Bounds from closed walks for the mass-imbalanced Hubbard model on the CdSO₄ net at n = 1

Spin-½ electrons move on an infinite three-dimensional lattice with sites A and B in each cell. Each cell's bonds, with the far end's cell offset in brackets, are of two types:
  α: A–B, B–A(0,0,1)
  β: A–A(1,0,0), B–B(0,1,0)
Each site has four bonds.

  H = Σ_bonds [−t↑ T↑_ij − t↓ T↓_ij] + Σ_sites U d_i,

with T↑_ij = c†_i↑ c_j↑ + h.c., T↓_ij = c†_i↓ c_j↓ + h.c., n_i = n_i↑ + n_i↓ and d_i = n_i↑ n_i↓. Here t↑ = 1, t↓ = 0.2 and U = 2. There is n = 1 electron per site, with any magnetization, and e is the ground-state energy per site. What do closed walks prove about e and ⟨d⟩?

Bounds are rounded outwards (lower ones down, upper ones up), and a tiny safety margin can shift even round values. Gaps come from the printed bounds, as does the percentage after “at least”, which is rounded down.

The Langer–Mattis bound. The lattice is bipartite, so averaging over particle–hole conjugation makes every ⟨n_iσ⟩ = ½. Then b_iσ = (2n_i,−σ − 1)c_iσ has {b, b†} = 1 and ⟨{c, b†}⟩ = 0, so c and b obey Pauli's principle as two orbitals would. Since d = (c†b + b†c)/4 + n_σ/2, H is quadratic in them apart from U/4 per site, and a level ε of the spin-up hopping matrix gives the block [[ε, 5/12], [5/12, 0]] for spin up and 0.2 times that for spin down, with U shared in the ratio of the hoppings. Filling the negative levels gives
  e ≥ 0.5 − avg √(0.36ε² + 0.25),
where avg is the mean over that matrix's spectrum. The Fermi sea of the mean hopping in a staggered magnetic field ±Δ has ⟨d_i⟩ = ¼ − m_i², m_i being its staggered shift of ⟨n_i↑⟩. With |U|m² ≥ 2Δm − Δ²/|U|,
  e ≤ 0.5 + Δ²/2 − avg √(0.36ε² + Δ²).

At wave vector k the levels solve ε² + (2 cos k₁ + 2 cos k₂)ε − 2 − 2 cos k₃ + 2 cos(k₁ + k₂) + 2 cos(k₁ − k₂) = 0. Let w count the walks of j steps to each site. Then Σw², averaged over the start, is M_2j = avg ε^2j.
  From A (and likewise B), by j:
    1: 1 on A(−1,0,0), B(0,0,−1), B, A(1,0,0). Σw² = 4.
    2: 4 on A; 1 on A(−2,0,0), B(−1,0,−1), B(−1,0,0), B(0,−1,−1), B(0,−1,0), A(0,0,−1), A(0,0,1), B(0,1,−1), B(0,1,0), B(1,0,−1), B(1,0,0), A(2,0,0). Σw² = 28.
    3: 7 on 4 sites; 2 on 6 sites; 1 on 24 sites. Σw² = 244.
    4: 28 on A; 12 on A(0,0,−1), A(0,0,1); 11 on 8 sites; 10 on A(−2,0,0), A(2,0,0); 4 on 4 sites; 3 on 4 sites; 2 on 18 sites; 1 on 32 sites. Σw² = 2444.
    5: 62 on B(0,0,−1), B; 60 on A(−1,0,0), A(1,0,0); 30 on A(0,−1,0), A(0,1,0); 28 on 4 sites; 18 on 8 sites; 17 on 6 sites; 15 on 8 sites; 13 on A(−3,0,0), A(3,0,0); 6 on 4 sites; 4 on 16 sites; 3 on 20 sites; 2 on 14 sites; 1 on 40 sites. Σw² = 26964.
    6: 244 on A; 135 on A(0,0,−1), A(0,0,1); 124 on 8 sites; 103 on A(−2,0,0), A(2,0,0); 72 on 4 sites; 50 on 4 sites; 42 on 8 sites; 39 on 8 sites; 38 on A(0,−2,0), A(0,2,0); 25 on 16 sites; 24 on A(0,0,−2), A(0,0,2); 22 on 4 sites; 19 on 8 sites; 16 on A(−4,0,0), A(4,0,0); 8 on 4 sites; 6 on 32 sites; 5 on 4 sites; 4 on 20 sites; 3 on 20 sites; 2 on 10 sites; 1 on 48 sites. Σw² = 318700.
So M_2 = 4, M_4 = 28, M_6 = 244, M_8 = 2444, M_10 = 26964 and M_12 = 318700.

In x = ε², the square root has negative even derivatives and positive odd ones. So Gauss's quadrature overestimates its mean, and Radau's, with an extra node at x = 0, underestimates it.
  One Gauss node, at M_2: e ≥ 0.5 − √(0.36 × 4 + 0.25) ≥ −0.8000.
  One Radau node, at M_4/M_2 = 7 with weight M_2²/M_4 = 4/7, and Δ = 0.6: 0.5 + 0.18 − (3/7) × 0.6 − (4/7)√(0.36 × 7 + 0.36) gives e ≤ −0.5468.
More nodes are zeros of the orthogonal polynomials P_(j+1) = εP_j − a_j P_(j−1), with a_j = 4, 3, 4, 13/3, 149/39, 7970/1937. Each sum is of weight × square root, and its bound is certified from unrounded values.
  Gauss, to M_6: x² − 11x + 16 = 0 at 1.72508 and 9.27492; 0.69868 × 0.93329 + 0.30132 × 1.89446 ≈ 1.22291, so e ≥ −0.7230.
  Radau, to M_8, Δ = 0.56: 3x² − 46x + 139 = 0 at 4.138998 and 11.194335; 0.280575 × 0.560000 + 0.574527 × 1.342996 + 0.144898 × 2.084121 ≈ 1.230694, so e ≤ −0.5738.
  Gauss, to M_10: 39x³ − 747x² + 3446x − 2384 = 0 at 0.83707, 5.86453 and 12.45225; 0.47538 × 0.74253 + 0.44487 × 1.53663 + 0.07975 × 2.17550 ≈ 1.21008, so e ≥ −0.7101.
  Radau, to M_12, Δ = 0.53: 149x³ − 3467x² + 22566x − 37514 = 0 at 2.55569, 7.39997 and 13.31280; 0.21245 × 0.53000 + 0.43626 × 1.09588 + 0.30300 × 1.71607 + 0.04829 × 2.25244 ≈ 1.21943, so e ≤ −0.5789.
Walks of 16 steps give −0.7071 ≤ e ≤ −0.5803, and of 24 steps give −0.7061 ≤ e ≤ −0.5808, and of 32 steps give −0.7060 ≤ e ≤ −0.5809, in <0.1 s. By Radau's rule the lower formula is at most −0.7059.

Anderson's bound instead spreads one cell of H − μN over equivalent terms of an operator h on the sites A000 B000 A010 B010 A011 B020, numbered from 1, and takes its lowest level over all particle numbers. Sites are named by position, so B100 is site B of cell (1,0,0). The best weights, at μ = 1, round to
  h = −0.4(T↓_34 + T↓_45)/2 − 0.2 T↓_24 − 0.2 T↓_46 − 2(T↑_34 + T↑_45)/2 − T↑_24 − T↑_46 + 4 d_4 − 2 n_4.
With 0, 1, 2, … electrons the lowest levels are about 0.00, −3.24, −3.600, −3.600, −3.600, −3.600, −3.600, −3.600, −3.600, −3.600, −3.600, −3.24, 0.00. The proved minimum gives e ≥ [−3.6001 + 1 × 2]/2 ≥ −0.8001.
Below, U varies, and the best bounds' gap is relative to |upper bound|. Where it is lower, the upper bound is from a state with the down spins frozen on one sublattice.
U | Langer–Mattis | cluster | upper bound | gap
0.5 | −0.9435 | −1.0815 | −0.9222 | 2.3%
1 | −0.8510 | −0.9758 | −0.8004 | 6.3%
2 | −0.7060 | −0.8001 | −0.5809 | 22%
4 | −0.5134 | −0.5588 | −0.3829 | 34%
8 | −0.3180 | −0.3088 | −0.2281 | 35%
The cluster is better at U = 8. At large U the two formulas tend to −2.88/|U| and −1.44/|U|.

At U = 2, a Hartree–Fock state in a doubled cell (local spins up to 0.33, hardly any net spin, densities that differ by up to 0.32 on equivalent sites) improves the upper bound to −0.6114, so at least 24% of the gap between the two 32-step bounds lies on the upper side. Thus −0.7060 ≤ e ≤ −0.6114. The lower bound comes from walks of 32 steps, by a separate certificate that is not shown. Since e is concave in U with slope ⟨d⟩, the chord to U = 8 gives ⟨d⟩ ≥ (−0.3088 + 0.6114)/6 ≥ 0.050, and that to U = 0.5 gives ⟨d⟩ ≤ (−0.6114 + 0.9435)/1.5 ≤ 0.222. Uncertified, the lower formula's slope is 0.125, and the best trial state has 0.150.